Ground-state bootstrap of two coupled Kerr oscillators with one-photon driving

Bosonic modes a and b have, with no cut-off on the number of quanta,
  H = a†²a² − (a† + a) + b†²b² − b†b + (a†b + b†a).
Bound its lowest eigenvalue E₀ on both sides.

Bounds, including derived ones, are rounded outwards (lower ones down, upper ones up). Widths and growth factors come from the printed numbers, and keep two significant digits.

Means are taken in a ground state, averaged over complex conjugation, so they are real. The equations of motion are
  [a, H] = 2a†a² + b − 1
  [b, H] = 2b†b² + a − b
Stationarity, ⟨[O, H]⟩ = 0, gives
  O = a: 2⟨a†a²⟩ + ⟨b⟩ − 1 = 0
  O = b: 2⟨b†b²⟩ + ⟨a⟩ − ⟨b⟩ = 0
  O = a²: 4⟨a†a³⟩ + 2⟨a²⟩ + 2⟨ab⟩ − 2⟨a⟩ = 0
  O = a†b: −2⟨a†b†a²⟩ + 2⟨b†²ab⟩ + ⟨a†a⟩ − ⟨b†a⟩ − ⟨b†b⟩ + ⟨b⟩ = 0
  O = ab: 2⟨a†a²b⟩ + 2⟨b†ab²⟩ + ⟨a²⟩ − ⟨ab⟩ + ⟨b²⟩ − ⟨b⟩ = 0
No operator lowers the ground energy, so ⟨O†[H, O]⟩ ≥ 0:
  O = a: −2⟨a†²a²⟩ − ⟨b†a⟩ + ⟨a⟩ ≥ 0
  O = a†: 2⟨a†²a²⟩ + 4⟨a†a⟩ + ⟨b†a⟩ − ⟨a⟩ ≥ 0
  O = b: −2⟨b†²b²⟩ − ⟨b†a⟩ + ⟨b†b⟩ ≥ 0
  O = b†: 2⟨b†²b²⟩ + ⟨b†a⟩ + 3⟨b†b⟩ − 1 ≥ 0
  O = a†a: −⟨b†a⟩ + ⟨a⟩ ≥ 0
  O = a†b: 2⟨a†²b†a²b⟩ − 2⟨a†b†²ab²⟩ − ⟨a†b†a²⟩ + 5⟨a†b†ab⟩ + ⟨b†²ab⟩ − 2⟨b†²b²⟩ − ⟨b†ab⟩ − ⟨b†a⟩ + ⟨b†b⟩ ≥ 0

For a short certificate, H equals −4.3 + v†Gv, where the positive pivots of G's Gaussian elimination show that it is a sum of squares:
  v = (b†b, a†a, b, a, b†, a†, 1), G = [1, 0, −0.271, −0.184, 0.271, 0.184, −1.4; 0, 1, 0.207, 0.436, −0.207, −0.436, −1.25; −0.271, 0.207, 0.65, 0.833, 0, 0.005, −0.126; −0.184, 0.436, 0.833, 1.219, −0.005, 0, −0.736; 0.271, −0.207, 0, −0.005, 0.15, 0.167, −0.145; 0.184, −0.436, 0.005, 0, 0.167, 0.281, 0.172; −1.4, −1.25, −0.126, −0.736, −0.145, 0.172, 3.869], pivots ≈ 1.0, 1.0, 0.53, 0.096, 0.0057, 0.0041, 0.047
So E₀ ≥ −4.3.

By themselves, squares O†O with O above degree 2 add nothing, since their leading terms can't cancel. They count in the rows that impose both ⟨O†O⟩ ≥ 0 and ⟨O†[H, O]⟩ ≥ 0. The table has the least and greatest ⟨H⟩ that the constraints allow, for all O up to a degree, from exactly checked semidefinite duals. The width between them is relative to 0.922, the best upper bound's gain over the best coherent state, whose energy is about −3.

constraints | free moments | lower | upper | width | seconds
squares only | 37 | −3.937 | none | — | 0.05
both, degree 2 | 51 | −3.937 | −2.505 | 1.6 | 0.1
both, degree 3 | 120 | −3.921599 | −3.9184 | 0.0035 | 2
both, degree 4 | 228 | −3.921537767 | −3.921537766 | 1.1×10⁻⁹ | 32

A trial state with 30 oscillator states a mode gives E₀ ≤ −3.921537766. With constraints left out at degree 3, each bound's distance from the opposite end of the best interval, [−3.921537767, −3.921537766], grows by the factor in brackets:

restriction | lower | upper
O above degree 2 only annihilates | −3.933 (×190) | −3.481 (×140)
O above degree 2 has at most one creation operator | −3.9264 (×79) | −3.781 (×45)
no O above degree 2 mixes modes | −3.9253 (×61) | −3.762 (×51)
⟨O†[H, O]⟩ ≥ 0 only to degree 2, stationarity kept | −3.9236 (×34) | −3.833 (×28)
⟨O†O⟩ only to degree 2 | −3.9298 (×130) | −3.834 (×28)

With ⟨H⟩ at most the trial state's energy, the constraints bound other means, beside uncertified values.

mean of | certified at degree 3 | an optimum with squares only
a†a | [1.22820, 1.22846] | 1.23
b†b | [1.35220, 1.35261] | 1.37
a†²a² | [0.88984, 0.89023] | 0.88
a† + a | [2.02313, 2.02344] | 2.01
a†² + a² | [1.39692, 1.39719] | 1.37
a†b + b†a | [−2.35571, −2.35507] | −2.36
a†b† + ab | [−1.56311, −1.56268] | −1.51
a†b†ab | [1.46573, 1.46650] | 1.49

The best coherent state, rounded to a = 1 and b = −1, gives E₀ ≤ −3.000. On the Fock states |0, 2⟩, |1, 1⟩, |1, 2⟩, |2, 1⟩, |2, 2⟩,
  H = [0, √2, −1, 0, 0; √2, −1, 0, −√2, 0; −1, 0, 0, 2, −√2; 0, −√2, 2, 1, 0; 0, 0, −√2, 0, 2],
and the vector (−0.73, 1, −0.83, 0.75, −0.23) gives E₀ ≤ −3.08. The ratio ⟨a†²a²⟩/⟨a†a⟩² is in [0.5896, 0.5902], so the number distribution is narrower than Poisson's. The variance of a + a† is in [0.7590, 0.7611], below the vacuum's 1. The covariance of a†a and b†b is negative, in [−0.1959, −0.1942].